Pairing of 23 active neutrons in the orbits below ²⁰⁸Pb: quasi-spin bounds

Above a frozen core, the model keeps five levels (f7/2, i13/2, p3/2, f5/2, p1/2) at ε = 0, 0.7, 1.4, 1.7, 2.3 MeV, with room for 4, 7, 2, 3, 1 time-reversed pairs. Of the 23 neutrons, one in f7/2 stays unpaired (seniority 1), and its fixed energy 0 is left out. With p_j pairs in level j, and S₊ = Σ S_j₊ creating a pair in any state,
H = 1.4 p₂ + 2.8 p₃ + 3.4 p₄ + 4.6 p₅ − G S₊S₋, G = 0.8 MeV.
Bound the lowest energy E in this sector.

Bounds are rounded outwards (lower ones down, upper ones up), and the terms that go into them to the safe side. Gaps come from the printed numbers, unless stated otherwise.

Blocking leaves Ω = 3, 7, 2, 3, 1 places for 11 pairs. The levels are quasi-spins 3/2, 7/2, 1, 3/2, 1/2, with S_j₊S_j₋ = p_j(Ω_j − p_j + 1). The Fermi sea p = (3, 7, 1, 0, 0) gives E ≤ 12.6 − 0.8·(3·1 + 7·1 + 1·2) = 3. The total quasi-spin is ≤ 8, so its Casimir gives S₊S₋ ≤ 11·6 = 66 and E ≥ 12.6 − 0.8·66 = −40.2. The state φ that attains 66 fills each level to 11/16, and has energy (11/16)·30.2 − 52.8 ≤ −32.0.

Cauchy–Schwarz. Here the hole ordering S₊S₋ = S₋S₊ + 6 does better. With weights w = 0.19, 0.35, 0.16, 0.2, 0.1 of sum 1, S₋S₊ ≤ Σ S_j₋S_j₊/w_j, so H ≥ Σ f_j(p_j) − 4.8 with convex f_j:
f₁ = −(0.8/0.19)(p + 1)(3 − p), increments −4.2, 4.2, 12.6
f₂ = 1.4 p − (0.8/0.35)(p + 1)(7 − p), increments −10.0, −5.5, −0.9, 3.7, 8.3, 12.8, 17.4
f₃ = 2.8 p − (0.8/0.16)(p + 1)(2 − p), increments 2.8, 12.8
f₄ = 3.4 p − (0.8/0.2)(p + 1)(3 − p), increments −0.6, 7.4, 15.4
f₅ = 4.6 p − (0.8/0.1)(p + 1)(1 − p), increments 12.6
The 11 smallest increments end at 12.6 (next: 12.6) and give p = (2, 5, 1, 2, 1), so E ≥ −12.64 − 20.43 − 7.2 − 5.2 + 4.6 − 4.8 ≥ −45.7.

Schur complement. The state φ draws 11 of 16 places without replacement, so its energy variance is (11·5/15)·[85.24/16 − (30.2/16)²] ≤ 6.472. Orthogonal to φ the quasi-spin is ≤ 7, so S₊S₋ ≤ 10·5 and H ≥ 12.6 − 0.8·50 = −27.4. With φ's energy rounded down, the lower root of (−32.038 − E)(−27.4 − E) = 6.472 gives E ≥ −33.17.

Two-level pieces. Write H as a sum of four pieces, each with one step of the spectrum and a share of G, so that E is at least the sum of their minima. With q pairs above level k, a piece is tridiagonal in q, for two quasi-spins that Perron–Frobenius makes maximal.
k | piece | quasi-spins | q | lowest ≥
1 | 1.4 q − 0.216 S₊S₋ | 3/2, 13/2 | 8 to 11 | −2.024
2 | 1.4 q − 0.312 S₊S₋ | 5, 3 | 1 to 6 | −15.164
3 | 0.6 q − 0.128 S₊S₋ | 6, 2 | 0 to 4 | −6.926
4 | 1.2 q − 0.144 S₊S₋ | 15/2, 1/2 | 0 to 1 | −8.834
Piece 1 has diagonal (0.184, 2.016, 4.712, 8.272) and off-diagonal −0.216·(√135, √160, √99). Shifted by 2.024, its pivots are 2.21, 1.19, 0.449, 0.012 > 0.
Piece 3 has diagonal (−2.816, −3.752, −4.176, −4.088, −3.488) and off-diagonal −0.128·(√88, √180, √216, √160). Shifted by 6.926, its pivots are 4.11, 2.82, 1.71, 0.763, 0.0017 > 0.
Piece 4 has diagonal (−7.92, −7.584) and off-diagonal −0.144·(√55). Shifted by 8.834, its pivots are 0.914, 0.0022 > 0.
Summing all four, E ≥ −32.948.

Barta. No off-diagonal element of H is positive, so E is at least the least local energy Hψ/ψ of any ψ > 0. With the amplitude Π x_j^p_j on each placement of the 11 pairs, Hψ/ψ = Σ 2ε_j p_j − G[11 + (Σ p_j/x_j)(Σ (Ω_j − p_j) x_j)]. For x = 1, 0.905, 0.811, 0.77, 0.692, the five lowest of the 67 fillings p and the highest are
(3, 2, 2, 3, 1): 23.2 − 0.8·(11 + 13.0173·4.525) ≥ −32.723
(3, 7, 0, 0, 1): 14.4 − 0.8·(11 + 12.1799·3.932) ≥ −32.714
(3, 7, 1, 0, 0): 12.6 − 0.8·(11 + 11.9679·3.813) ≥ −32.707
(0, 5, 2, 3, 1): 27.4 − 0.8·(11 + 13.3322·4.81) ≥ −32.703
(3, 7, 0, 1, 0): 13.2 − 0.8·(11 + 12.0336·3.854) ≥ −32.702
(0, 7, 2, 2, 0): 22.2 − 0.8·(11 + 12.79831·4.462) ≥ −32.285
So E ≥ −32.723.

The projected BCS state (S₁₊ + 0.9 S₂₊ + 0.81 S₃₊ + 0.77 S₄₊ + 0.7 S₅₊)¹¹|blocked⟩/11! has a squared norm of about 200, the t¹¹ coefficient of (1 + t)³ (1 + 0.81 t)⁷ (1 + 0.6561 t)² (1 + 0.5929 t)³ (1 + 0.49 t). It has ⟨p⟩ ≈ 2.25, 4.95, 1.32, 1.90, 0.584 and, from unrounded values, Σ 2ε_j⟨p_j⟩ ≤ 19.7583 and ⟨S₊S₋⟩ ≥ 65.3824, so E ≤ 19.7583 − 0.8·65.3824 ≤ −32.547. Barta's least and greatest local energies Hψ/ψ for a converged ψ > 0 (67 components, 20 ms) give −32.549 ≤ E ≤ −32.548, with ⟨p⟩ ≈ 2.25, 4.95, 1.31, 1.90, 0.582. That upper bound is a gain of 35.548 MeV on the sea, of which this projected state misses 0.0028%.

The column G = 0.8 gives the gap from each lower bound above to −32.548, as a share of that gain. The other two use their own gains, and retuned, unrounded bounds.
method | G = 0.2 | G = 0.8 | G = 3.2 | time
Casimir | 132% | 22% | 4.9% | <1 ms
Cauchy–Schwarz | 81% | 37% | 30% | 50 ms
Schur | 86% | 1.7% | 0.014% | <1 ms
two-level pieces | 22% | 1.1% | 0.061% | 70 ms
Barta | 12% | 0.49% | 0.023% | 30 ms